Classical Heisenberg spins on the NbO net, with J₁, J₂ and J₃

The infinite NbO net consists of the integer points (x, y, z) with one or two odd coordinates, with metric R² = x² + y² + z². Each site has a classical unit vector S in three dimensions, and H = Σ J Sᵢ·Sⱼ, counting each pair once, with couplings labelled by symmetry class.

class | R² | example | pairs per site
1 | 1 | (1,0,0) to (1,1,0) | 2
2 | 2 | (1,0,0) to (0,1,0) | 4
3 | 3 | (1,1,0) to (0,0,1) | 4

Bound the ground-state energy per site, E₀, for (J₁, J₂, J₃) = (20, 2, −7), (5, 1, 1), (−3, −1, 1) and (−6, 1, 1).

The Luttinger–Tisza method relaxes |S| = 1 on every site to ⟨|S|²⟩ = 1 on average. The energy is then a quadratic form in Fourier modes, so E₀ ≥ min λ(k), where λ is the lowest eigenvalue of Λ = ½ Σ J e^(ik·r), summed over the separations r from one sublattice to another. Here k·r = ux + vy + wz, and the sublattices are those of (0,0,1), (0,1,0) and (1,0,0). The nonzero upper entries are
Λ₁₁ = Λ₂₂ = Λ₃₃ = 4J₃ cos u cos v cos w
Λ₁₂ = J₁ cos u + 2J₂ cos v cos w
Λ₁₃ = J₁ cos v + 2J₂ cos u cos w
Λ₂₃ = J₁ cos w + 2J₂ cos u cos v

Symmetric points of the zone, with some exact eigenvalues, are:
k₁ = (0°, 0°, 0°): 4J₃ − J₁ − 2J₂ (×2), 2J₁ + 4J₂ + 4J₃
k₂ = (180°, 0°, 0°): J₁ − 2J₂ − 4J₃ (×2), 4J₂ − 2J₁ − 4J₃
k₃ = (90°, 90°, 0°): −J₁, 0, J₁
k₄ = (90°, 90°, 90°): 0 (×3)

For (20, 2, −7), in terms of each class's mean C = ⟨Sᵢ·Sⱼ⟩, the energy per site is E = 40C₁ + 8C₂ − 28C₃ ≥ −76. A squared sum of the spins a, b, c, … of a cluster is never negative, and averaging it over the cluster's symmetry images constrains these means. Brackets give the classes of its pairs.
On the right triangle a (1,0,0), b (0,1,0), c (1,1,0) [ac, bc in class 1; ab in 2], L₁ = ⟨|a + b + c|²⟩ = 3 + 4C₁ + 2C₂ ≥ 0.
On the rectangle a (0,1,0), b (1,1,0), c (0,0,1), d (1,0,1) [ab, cd in 1; ac, bd in 2; ad, bc in 3], ⟨|a + b − c − d|²⟩ = 4 + 4C₁ − 4C₂ − 4C₃, so L₂ = 1 + C₁ − C₂ − C₃ ≥ 0. So E + 52 = 8L₁ + 8L₂ + 20(1 − C₃) ≥ 0.
In floating point, λ = −52, −4, −20, 0 at the symmetric points. The least found is −52, at k₁.
Coplanar spins at azimuth k·r + φ on the site at r (one φ for each sublattice), with k = (0°, 0°, 0°), φ = (0°, −120°, 120°), all at polar angle 90° (as whenever none is given), have C = (−1/2, −1/2, 1) and E = −52. So E₀ = −52. Relative to the size of the upper bound, the gaps were 46% (bonds) and 0 (squares). The lower bound used only ⟨|S|²⟩ = 1, so it holds for every mode. The uniform mode has eigenvalue 20, so at magnetization M, E ≥ −52 + 72M², and a field h ≥ 144, which adds −hM, saturates the spins.

For (5, 1, 1), E = 10C₁ + 4C₂ + 4C₃ ≥ −18.
On the sites of L₂, ⟨|a + b + c + d|²⟩ = 4 + 4C₁ + 4C₂ + 4C₃, so L₃ = 1 + C₁ + C₂ + C₃ ≥ 0. So E + 10 = 4L₃ + 6(1 + C₁) ≥ 0.
Here λ = −3, −10, −5, 0 at the symmetric points. The least found is −10, at k₂.
Collinear spins with k = (180°, 0°, 0°), φ = (0°, 0°, 180°) have C = (−1, 1, −1) and E = −10. So E₀ = −10. The gaps were 80% (bonds) and 0 (squares).

For (−3, −1, 1), E = −6C₁ − 4C₂ + 4C₃ ≥ −14.
On the sites of L₂, ⟨|a − b − c + d|²⟩ = 4 − 4C₁ − 4C₂ + 4C₃, so L₄ = 1 − C₁ − C₂ + C₃ ≥ 0. So E + 6 = 4L₄ + 2(1 − C₁) ≥ 0.
Here λ = −6, −5, −3, 0 at the symmetric points. The least found is −6, at k₁.
Collinear spins with k = (0°, 0°, 0°), φ = (0°, 0°, 0°) have C = (1, 1, 1) and E = −6. So E₀ = −6. The gaps were 133% (bonds) and 0 (squares).

For (−6, 1, 1), E = −12C₁ + 4C₂ + 4C₃ ≥ −20.
On the sites of L₁, L₅ = ⟨|a + b − c|²⟩ = 3 − 4C₁ + 2C₂ ≥ 0. So E + 12 = (4/3)L₄ + (8/3)L₅ + (8/3)(1 + C₃) ≥ 0.
Here λ = −4, −12, −6, 0 at the symmetric points. The least found is −12, at k₂.
Coplanar spins with k = (180°, 0°, 0°), φ = (0°, 120°, 60°) have C = (1/2, −1/2, −1) and E = −12. So E₀ = −12. The gaps were 67% (bonds) and 0 (squares).